Local-energy lower bounds in the triplet M = 0⁺ sector of charges −1, −1, +5 with masses 1, 1, 1 in a plane

Particles 1, 2 and 3 have charges −1, −1, +5 and masses 1, 1, 1, and move in a continuous plane, with 1/r potentials. The first two are identical, with spin ½. With ħ = 1,
H = p₁²/2 + p₂²/2 + p₃²/2 − 5/r₁ − 5/r₂ + 1/r₁₂,
where r₁ and r₂ are measured from particle 3 and p₃ = −p₁ − p₂.
The triplet M = 0⁺ sector has angular momentum 0, even parity under reflection and antisymmetry in the positions of 1 and 2. Its continuum starts at E∞ = −25, the 1s energy of the pair (1, 3), whose reduced mass is 0.5. Bound the bottom E₁ of its spectrum from below without knowing any higher level, with gaps relative to the binding energy B = E∞ − E₁.

Bounds and the final range are rounded outwards (lower ends down, upper ends up). Gaps come from the printed numbers.

Barta's inequality. Exchange symmetry forces a node on r₁ = r₂. Take φ = N exp(−S) with N = (r₂² − r₁²), which needn't be normalizable. Writing ψ = φf gives ⟨H⟩ = ∫ |φ|² Σᵢ|∇ᵢf|²/(2mᵢ) + ⟨Hφ/φ⟩, so E₁ is at least the infimum of the local energy Hφ/φ = V + Σᵢ(ΔᵢS − |∇ᵢS|² + 2∇ᵢS·∇ᵢN/N)/(2mᵢ), as the kinetic energy annihilates N. The poles of the potential V cancel if S's slope in each distance is exactly that pair's reduced mass times its attraction, divided by ½ (in a plane) plus the order of N's zero where that pair meets, here 0.5 × 5/0.5 and −0.5 × 1/1.5. That gives S₀ = 5r₁ + 5r₂ − (1/3)r₁₂ and, with θᵢ the angle at particle i,
Hφ/φ = −451/9 + (5/3) cos θ₁ + (5/3) cos θ₂ − 25 cos θ₃ + (20 + 10 cos θ₃)/(r₁ + r₂),
whose last term is positive and vanishes far out. The rest is least on a straight line, since a stationary triangle would need all three cosines' coefficients to share a strict sign. With particle 1, 2 or 3 in the middle it is −676/9, −676/9 or −196/9, so E₁ ≥ −676/9. Dropping the repulsion and p₃² gives −500/9, which is better. From above, 142 Hylleraas terms give E₁ ≤ −27.0759, which sets the scale B ≈ 2.076.

Cubic corrections. Take S = S₀ + P/(ℓ² + r₁² + r₂²) with ℓ = 2, where the cubic P leaves those slopes unchanged wherever two particles meet. Hφ/φ is concave in P, so the best P solves a convex problem. Its terms were dropped one at a time, always the one least missed on a sample of triangles. The table admits them in the reverse order, and gives the best bound so far:
term added | E₁ ≥ | gap/B
(r₁³ + r₂³) | −42.1 | 7.2
(r₁ + r₂)(r₁r₂ − r₁₂²) | −39.8 | 6.1
r₁₂³ | −35.01 | 3.8
(r₁² + r₂²) | −32.24 | 2.5
r₁₂² | −32.18 | 2.5
[r₁r₂(r₁ + r₂ − r₁₂) + r₁₂(r₁² + r₂²)/2] | −31.96 | 2.4
With all the terms, ℓ = 0.1 gives −41.5, ℓ = 0.3 gives −38 and ℓ = 0.8 gives −33.74.

Certificates. Clearing denominators turns Hφ/φ − E into a polynomial of degree 12, and its Bernstein coefficients are checked to be nonnegative on boxes of size and shape that cover all triangles, however large. With P's coefficients rounded, which can cost a little,
P = −5.1(r₁³ + r₂³) proves E₁ ≥ −42.6;
P = −3.69(r₁² + r₂²) − 4.17(r₁³ + r₂³) − 0.836r₁₂³ − 1.38(r₁ + r₂)(r₁r₂ − r₁₂²) proves E₁ ≥ −32.26. On a few triangles, the local energy of S₀ compares as follows with that for the last P, whose three parts use the unrounded slopes:
r₁, r₂, r₁₂ | Hφ/φ for S₀ | S's three slopes | V | terms linear in S | quadratic term | Hφ/φ
0.7, 1.4, 0.7 | −60.8 | 3.31, 0.767, 0.105 | −9.3 | 4.3 | −13.8 | −18.8
0.7, 3.5, 4.2 | −19.4 | 5.37, 0.336, −0.0678 | −8.3 | 3.7 | −26.8 | −31.4
1.4, 2.1, 2.8 | −36.3 | 3.09, 0.851, 0.379 | −5.6 | −6.0 | −10.8 | −22.4
1.4, 7, 7 | −48.3 | 5.23, 0.372, 0.383 | −4.1 | 3.4 | −28.2 | −28.9
2.1, 2.8, 3.5 | −43.7 | 2.70, 0.925, 0.689 | −3.881 | −3.984 | −10.254 | −18.119
4.2, 5.6, 7 | −45.7 | 2.97, 1.05, 0.920 | −1.9405 | −2.0449 | −13.1722 | −17.1576

What holds the cubic bound down at ℓ = 2. The dual optimum (uncertified) is a distribution over the triangles where Hφ/φ is least, here with r₁ ≤ r₂. Each row merges nearby triangles and shows the heaviest:
weight | r₁, r₂, r₁₂
36% | infinitely large, as ≈ 0 : 1.00 : 1.00 (flat)
29% | 4.0, 14.3, 17.9
26% | 0.109, 0.844, 0.735 (flat)
9% | 0.40, 1.84, 2.24 (flat)
< 1% | all others

Higher degrees. Take S = S₀ + P/(ℓ² + r₁² + r₂²)ⁿ, with P of degree 2n + 1 and ℓ from a coarse scan:
n | coefficients | ℓ | E₁ ≥ | gap/B | seconds
1 | 6 | 2 | −31.96 | 2.4 | 0.4
2 | 23 | 2 | −27.503 | 0.21 | 2
3 | 55 | 1 | −27.199 | 0.059 | 6
4 | 106 | 1 | −27.0931 | 0.0083 | 30
So −27.0931 ≤ E₁ ≤ −27.0759. The binding energy lies between 2.0759 and 2.0931.